Replacing the long-range repulsion in a C₁₂H₁₂ non-Kekulé diradical with one hexagon by a short-range lower bound

The molecule is C₁₂H₁₂, with the SMILES [CH2]C(=C)c1cccc(C([CH2])=C)c1. Its 12 carbons, numbered in that order, have one π orbital each, and the 12 bonds are 1–2–3, 4–5–…–10, 2–4, 4–12, 8–12 and 9–11. The Hamiltonian is H = −t Σ hᵢⱼ + U Σ nᵢ↑nᵢ↓ + Σ Vᵢⱼ(nᵢ − 1)(nⱼ − 1), where hᵢⱼ = Σσ (c†ᵢσ cⱼσ + h.c.) hops along a bond. Here t = 2.4 eV and U = 11.13 eV. The geometry is idealized as flat, with bonds of 1.4 Å, regular rings, radial bonds from the rings and 120° angles in the chains; 1–2–4–5 and 7–8–9–11 are trans. The last sum has each pair of atoms once. At r Å apart, Vᵢⱼ is the Mataga–Nishimoto form U/(1 + Ur/14.4) rounded to 0.01 eV, which at the shortest distances gives 5.35 eV at 1.40 Å, 3.87 eV at 2.425 Å and 3.52 eV at 2.80 Å.

E₀ is the lowest energy of this finite Pariser–Parr–Pople model with 12 π electrons. How much of the repulsion can a short-range model keep, while staying below it as an operator?

Bounds are rounded outwards (lower ones down, upper ones up), and the uniform repulsion W is rounded down. Errors come from the printed numbers.

Up to one-body terms the repulsion is ½Σᵢⱼ Vᵢⱼnᵢnⱼ, with Vᵢᵢ = U. Some of its rows are:
atom 1: 11.13, 5.35, 3.87, 3.87, 2.88, 2.34, 2.27, 2.62, 2.27, 1.87, 2.34, 3.52
atom 2: 5.35, 11.13, 5.35, 5.35, 3.87, 2.88, 2.62, 2.88, 2.34, 1.95, 2.27, 3.87
atom 3: 3.87, 5.35, 11.13, 3.87, 3.52, 2.62, 2.27, 2.34, 1.95, 1.68, 1.87, 2.88
atom 4: 3.87, 5.35, 3.87, 11.13, 5.35, 3.87, 3.52, 3.87, 2.88, 2.34, 2.62, 5.35
atom 5: 2.88, 3.87, 3.52, 5.35, 11.13, 5.35, 3.87, 3.52, 2.62, 2.27, 2.27, 3.87
atom 6: 2.34, 2.88, 2.62, 3.87, 5.35, 11.13, 5.35, 3.87, 2.88, 2.62, 2.34, 3.52

Put xᵢ = nᵢ − 1, so that Σxᵢ = 0; all eigenvalues below are on such neutral vectors. If V − W is positive semidefinite on them, dropping ½x·(V − W)x can only lower the energy. This is Onsager's argument, and it leaves the repulsion W and a one-body potential. The simpler model's ground state, tried in the full H, also gives an upper bound. A uniform on-site W can be as large as V's least eigenvalue, 4.478 eV, whose charge pattern is (0.10, −0.29, 0.10, 0.45, −0.30, 0.25, −0.30, 0.45, −0.29, 0.10, 0.10, −0.38). With W = 4.47 eV, the dropped term's mean in H's numerical ground state is spread over V's eigenvectors as follows.

eigenvalue v | ⟨x²⟩ along it | ½(v − 4.47)⟨x²⟩
4.478 | 0.6182 | 0.002
4.729 | 0.4920 | 0.064
5.089 | 0.4949 | 0.153
5.578 | 0.4315 | 0.239
5.646 | 0.4205 | 0.247
7.015 | 0.2102 | 0.267
7.146 | 0.2152 | 0.288
7.735 | 0.1981 | 0.323
8.802 | 0.1836 | 0.398
12.036 | 0.0702 | 0.266
16.424 | 0.0490 | 0.293

A small semidefinite program then chooses, for each of three ranges, a W that is positive semidefinite on neutral vectors and makes that mean nearly least, and V − W ⪰ 0 is checked exactly after rounding. The table has one entry of each symmetry class where some W isn't 0.

atom or pair | V | W on-site | W up to one bond | W up to two bonds
1 | 11.13 | 6.96 | 6.16 | 8.16
2 | 11.13 | 3.51 | 5.73 | 7.43
3 | 11.13 | 7.11 | 7.15 | 7.38
4 | 11.13 | 4.40 | 6.08 | 7.10
5 | 11.13 | 4.26 | 6.12 | 6.88
6 | 11.13 | 5.15 | 6.96 | 7.85
12 | 11.13 | 4.61 | 6.08 | 6.10
1–2 | 5.35 | 0 | 0.45 | 2.21
2–3 | 5.35 | 0 | 0.88 | 1.81
2–4 | 5.35 | 0 | 0.73 | 1.90
4–5 | 5.35 | 0 | 0.79 | 1.39
4–12 | 5.35 | 0 | 0.89 | 1.14
5–6 | 5.35 | 0 | 1.19 | 1.80
1–3 | 3.87 | 0 | 0 | 1.07
1–4 | 3.87 | 0 | 0 | 0.91
2–5 | 3.87 | 0 | 0 | 0.25
2–12 | 3.87 | 0 | 0 | 0.31
3–4 | 3.87 | 0 | 0 | 0.81
4–6 | 3.87 | 0 | 0 | 0.39
4–8 | 3.87 | 0 | 0 | 0.10
5–7 | 3.87 | 0 | 0 | 0.40
5–12 | 3.87 | 0 | 0 | 0.12

Each interacting model's energy is certified by Barta's inequality in Lieb's cone of spin-reflection-positive states, in about 4.4 s. The best determinant found, with Sᶻ = 1, gives −19.026 eV, which is 2.109 eV above the last row's upper bound. Errors are measured from that bound, as shares of this correlation energy.

W | largest eigenvalue of V − W | dropped term's mean in H's state | Σ⟨nᵢ↑nᵢ↓⟩ in the simpler model | E₀ ≥ | E₀ ≤ | lower bound's error
none (Hartree) | 16.42 | 10.102 | degenerate | −34.511 | – | 634%
uniform on-site | 11.95 | 2.540 | 1.96 | −23.993 | −20.772 | 136%
on-site | 11.30 | 1.908 | 1.86 | −23.257 | −20.889 | 101%
up to one bond | 8.96 | 0.843 | 1.78 | −22.027 | −21.081 | 42%
up to two bonds | 4.86 | 0.469 | 1.74 | −21.624 | −21.116 | 23%
all of V | 0.00 | 0.000 | 1.69 | −21.136 | −21.135 | –

Cutting V off in the fluctuations x, while keeping the one-body potential, isn't safe. Taking U alone or U and the bonds' Vᵢⱼ as W leaves least eigenvalues of −6.65 and −8.12 eV in V − W, and gives energies of about −14.416 and −21.521 eV, the first of which is above E₀.